Three lower bounds compared for a quadratic-plus-quartic potential in two dimensions

(a) A particle in two dimensions has H = −∇² + V with V = r⁴/20 + r² (ħ²/2m = 1). E₀ is its lowest energy with angular momentum ℓ = 2. Bound E₀ by a solvable potential, by a factorization and by Temple's inequality.
(b) As in (a), with ℓ = 3.

Bounds are rounded outwards (lower ones down, upper ones up), and energy variances are rounded up. Gaps, percentages and ratios of misses come from the rounded numbers as printed.

(a) Writing ψ = r²e^(2iθ)f(r) makes f a radial function in 6 dimensions, with ∇²f = f″ + 5f′/r and weight r⁵.

The harmonic potential V₀ = 81r²/64 has levels eₙ = (9/8)(4n + 6). Since
  V − V₀ + 16/45 = r⁴/20 − 17r²/64 + 16/45 = (1/20)(r² − 8/3)² + r²/960 ≥ 0
min–max gives E₀ ≥ 27/4 − 16/45 = 1151/180.

For real W(r), integrating ‖f′ + Wf‖² by parts gives H = A†A + U, with A = d/dr + W and U = V + div W − W², where div W = W′ + 5W/r (it is enough to treat f that vanish near r = 0). As A†A ≥ 0, E₀ ≥ inf U, and a number lies under U if the difference can be written with no negative term. With W = br² + ar, U = (1/20 − b²)r⁴ − 2abr³ + (1 − a²)r² + 7br + 6a, and inf U is largest near a = 1.08 and b = 0.0383. For W = r²/30 + 13r/12,
  div W = 7r/30 + 13/2 and W² = r⁴/900 + 13r³/180 + 169r²/144
  U = 11r⁴/225 − 13r³/180 − 25r²/144 + 7r/30 + 13/2
  U − 103/16 = (r − 7/4)²(11r²/225 + 89r/900 + 1/49) + 209r²/88200 + 193r/100800 ≥ 0
so E₀ ≥ 103/16 = 6.4375.

Let E₁ be the next level in this sector. The harmonic potential V₀ = 25r²/16 has levels eₙ = (5/4)(4n + 6). Since
  V − V₀ + 13/8 = r⁴/20 − 9r²/16 + 13/8 = (1/20)(r² − 45/8)² + 11/256 ≥ 0
min–max gives E₁ ≥ 25/2 − 13/8 = 87/8. If E₁ ≥ ρ, then (H − E₀)(H − ρ) ≥ 0, so a state of mean energy η < ρ and variance σ² gives Temple's bounds η − σ²/(ρ − η) ≤ E₀ ≤ η.

For f = φ = e^(−7r²/12), (H − 7)f = (r⁴/20 − 13r²/36)φ. Averaging over the normalized φ², ⟨rⁿ⁺²⟩/⟨rⁿ⟩ = 3(n + 6)/7, so ⟨r²⟩ = 18/7, ⟨r⁴⟩ = 432/49, ⟨r⁶⟩ = 12960/343 and ⟨r⁸⟩ = 466560/2401. Then
  (f, (H − 7)f) = ⟨r⁴/20 − 13r²/36⟩ = 108/245 − 13/14 = −239/490
  ‖(H − 7)f‖² = ⟨r⁸/400 − 13r⁶/360 + 169r⁴/1296⟩ = 5832/12005 − 468/343 + 169/147 = 9761/36015
so η = 7 − 239/490 = 3191/490 and σ² = 9761/36015 − (239/490)² < 0.0332. Thus E₀ ≥ 3191/490 − 0.0332/(87/8 − 3191/490) > 6.5046.

So 6.5046 ≤ E₀ ≤ 6.5123, a gap of 0.12% of the height above the bottom of the well. Numerically (uncertified) E₀ ≈ 6.50885. On the same scale the lower bounds 6.3944, 6.4375 and 6.5046 miss it by 1.8%, 1.1% and 0.065%, and the upper by 0.053%. Here Temple's inequality comes 0.07135/0.00425 ≈ 17 times closer than the factorization.

(b) Writing ψ = r³e^(3iθ)f(r) makes f a radial function in 8 dimensions, with ∇²f = f″ + 7f′/r and weight r⁷.

The harmonic potential V₀ = 49r²/36 has levels eₙ = (7/6)(4n + 8). Since
  V − V₀ + 2/3 = r⁴/20 − 13r²/36 + 2/3 = (1/20)(r² − 65/18)² + 19/1296 ≥ 0
min–max gives E₀ ≥ 28/3 − 2/3 = 26/3.

For real W(r), integrating ‖f′ + Wf‖² by parts gives H = A†A + U, with A = d/dr + W and U = V + div W − W², where div W = W′ + 7W/r (it is enough to treat f that vanish near r = 0). With W = br² + ar, U = (1/20 − b²)r⁴ − 2abr³ + (1 − a²)r² + 9br + 8a, and inf U is largest near a = 1.09 and b = 0.0416. For W = r²/25 + 11r/10,
  div W = 9r/25 + 44/5 and W² = r⁴/625 + 11r³/125 + 121r²/100
  U = 121r⁴/2500 − 11r³/125 − 21r²/100 + 9r/25 + 44/5
  U − 437/50 = (r − 2)²(121r²/2500 + 21r/200 + 3/200) + 3r³/5000 + 7r²/5000 ≥ 0
so E₀ ≥ 437/50 = 8.74.

The harmonic potential V₀ = 25r²/16 has levels eₙ = (5/4)(4n + 8). Since
  V − V₀ + 13/8 = r⁴/20 − 9r²/16 + 13/8 = (1/20)(r² − 45/8)² + 11/256 ≥ 0
min–max gives E₁ ≥ 15 − 13/8 = 107/8.

For f = φ = e^(−3r²/5), (H − 48/5)f = (r⁴/20 − 11r²/25)φ. Averaging over the normalized φ², ⟨rⁿ⁺²⟩/⟨rⁿ⟩ = 5(n + 8)/12, so ⟨r²⟩ = 10/3, ⟨r⁴⟩ = 125/9, ⟨r⁶⟩ = 625/9 and ⟨r⁸⟩ = 21875/54. Then
  (f, (H − 48/5)f) = ⟨r⁴/20 − 11r²/25⟩ = 25/36 − 22/15 = −139/180
  ‖(H − 48/5)f‖² = ⟨r⁸/400 − 11r⁶/250 + 121r⁴/625⟩ = 875/864 − 55/18 + 121/45 = 2791/4320
so η = 48/5 − 139/180 = 1589/180 and σ² = 2791/4320 − (139/180)² < 0.0498. Thus E₀ ≥ 1589/180 − 0.0498/(107/8 − 1589/180) > 8.8168.

So 8.8168 ≤ E₀ ≤ 8.8278, a gap of 0.12% of the height above the bottom of the well. Numerically (uncertified) E₀ ≈ 8.82279. On the same scale the lower bounds 8.6666, 8.7400 and 8.8168 miss it by 1.8%, 0.94% and 0.068%, and the upper by 0.057%. Here Temple's inequality comes 0.08279/0.00599 ≈ 14 times closer than the factorization.